Temple and Lehmann bounds for a sum of two powers in the p wave

In the continuum in three dimensions, H = −∇² + V(r) (ħ = 1, mass ½), with V(r) = √r − 1/r. Bound the lowest level E with ℓ = 1, using N-term polynomials in r times r² e^(−0.8r) or in r² times r² e^(−0.125r²) as reduced radial functions. Errors are relative to the kinetic energy.

Bounds are rounded outwards (lower ones down, upper ones up), and Temple's parameter ρ is rounded down. Errors and the gap come from the printed numbers.

Temple's bound, E ≥ ⟨H⟩ − σ²/(ρ − ⟨H⟩) with σ² = ⟨H²⟩ − ⟨H⟩², follows from (H − E)(H − ρ) ≥ 0. It needs a ρ above ⟨H⟩ and no higher than the rest of this sector's spectrum. Interval arithmetic shows V + 2/r² ≥ 3.0469 + 0.03230589/sinh²(0.19r) − 2.15363936 sech²(0.19r). That Pöschl–Teller potential, a constant plus α²s(s − 1)/sinh²(αr) − α²b(b + 1) sech²(αr) with α = 0.19, s = 1.57 and b = 7.24, adds −α²(b − s − 2n)² to that constant for n nodes. It therefore has its second level at 3.0469 − (0.19·3.67)² ≈ 2.5607, so take ρ = 2.56. For reference, node counting gives 1.94131508 < E < 1.94131509, with a kinetic energy near 0.622. The tables give the N-term Ritz upper bound, that state's variance and Temple bound, and Lehmann's lower bound. Brackets give errors from the middle of the node count's interval.

For u = r² e^(−0.8r), Hu/u = 2.2/r − 0.64 + √r. ⟨1/r⟩ = 2/5 = 0.4 and ⟨√r⟩ = 315√10 √π/1024 ≈ 1.724192, so ⟨H⟩ ≈ 1.964192. The square is 4.84/r² − 2.816/r + 4.4/√r + 0.4096 − 1.28√r + r, so ⟨H²⟩ ≈ 1.032533 − 1.126400 + 2.697402 + 0.409600 − 2.206965 + 3.125000 ≈ 3.93117 and σ² ≈ 0.07312. Temple subtracts 0.07312/0.5958 ≈ 0.1227.
With u normalized and ru added, the matrices of 1, H and H² are S ≈ [[1, 3.125], [3.125, 11.7188]], H ≈ [[1.96419, 6.12691], [6.12691, 24.4531]] and G ≈ [[3.93117, 11.9559], [11.9559, 52.1139]]. From the unrounded entries, Ritz's equation is λ² − 4.69901λ + 5.37165 ≈ 0. Lehmann's bound, the best Temple bound in the span, is the root below ρ of det(G − ρH − λ(H − ρS)), here λ² − 8.03604λ + 11.7914 ≈ 0.
N | Ritz | its σ² | its Temple bound | Lehmann
1 | 1.9642 (3.7%) | 0.0731 | 1.841 (16%) | 1.841 (16%)
2 | 1.9642 (3.7%) | 0.0690 | 1.848 (15%) | 1.9316 (1.6%)
3 | 1.94436 (0.49%) | 0.00584 | 1.9348 (1.0%) | 1.9401 (0.20%)
4 | 1.94152 (0.033%) | 0.00193 | 1.9383 (0.48%) | 1.94042 (0.14%)
6 | 1.941352 (0.0059%) | 0.000186 | 1.94105 (0.043%) | 1.94121 (0.017%)
8 | 1.9413162 (0.00018%) | 0.0000200 | 1.941283 (0.0052%) | 1.941304 (0.0018%)
At N = 8 (50 ms), the Ritz state's innermost 1% of probability carries 82% of σ², and its outermost 1% carries 3%. The node count's ρ = 2.596 would take Lehmann's bound to 1.9413121 (0.00048%).

For u = r² e^(−0.125r²), Hu/u = −1/r + 1.25 + √r − 0.0625r². ⟨1/r⟩ = 2/(3√π) ≈ 0.376126, ⟨√r⟩ ≈ 1.71105 and ⟨r²⟩ = 10, so ⟨H⟩ ≈ 1.95992. The square is 1/r² − 2.5/r − 2/√r + 1.5625 + 2.5√r + 1.125r − 0.15625r² − 0.125r^(5/2) + 0.00390625r⁴, so ⟨H²⟩ ≈ 0.166667 − 0.940316 − 1.205341 + 1.562500 + 4.277617 + 3.385138 − 1.562500 − 2.352689 + 0.546875 ≈ 3.87795 and σ² ≈ 0.03666. Temple subtracts 0.03666/0.6001 ≈ 0.06109.
Adding r²u gives S ≈ [[1, 10], [10, 140]], H ≈ [[1.95992, 19.5625], [19.5625, 303.715]] and G ≈ [[3.87795, 38.5716], [38.5716, 681.683]]. From the unrounded entries, Ritz's equation is λ² − 4.671334λ + 5.314122 ≈ 0. Lehmann's is λ² − 5.26715λ + 6.39640 ≈ 0.
N | Ritz | its σ² | its Temple bound | Lehmann
1 | 1.960 (3.0%) | 0.0367 | 1.898 (7.0%) | 1.898 (7.0%)
2 | 1.95988 (3.0%) | 0.03654 | 1.898 (7.0%) | 1.899 (6.8%)
3 | 1.9449 (0.58%) | 0.0155 | 1.919 (3.6%) | 1.925 (2.6%)
4 | 1.9442 (0.46%) | 0.0137 | 1.921 (3.3%) | 1.925 (2.6%)
6 | 1.94229 (0.16%) | 0.00760 | 1.929 (2.0%) | 1.9327 (1.4%)
8 | 1.94178 (0.075%) | 0.00499 | 1.9337 (1.2%) | 1.9353 (0.97%)
At N = 8 (60 ms), the Ritz state's innermost 1% of probability carries 70% of σ², and its outermost 1% carries 3%.

With ρ = 2.56, the tables give at best 1.941304 ≤ E ≤ 1.9413162, a gap of 0.0020%.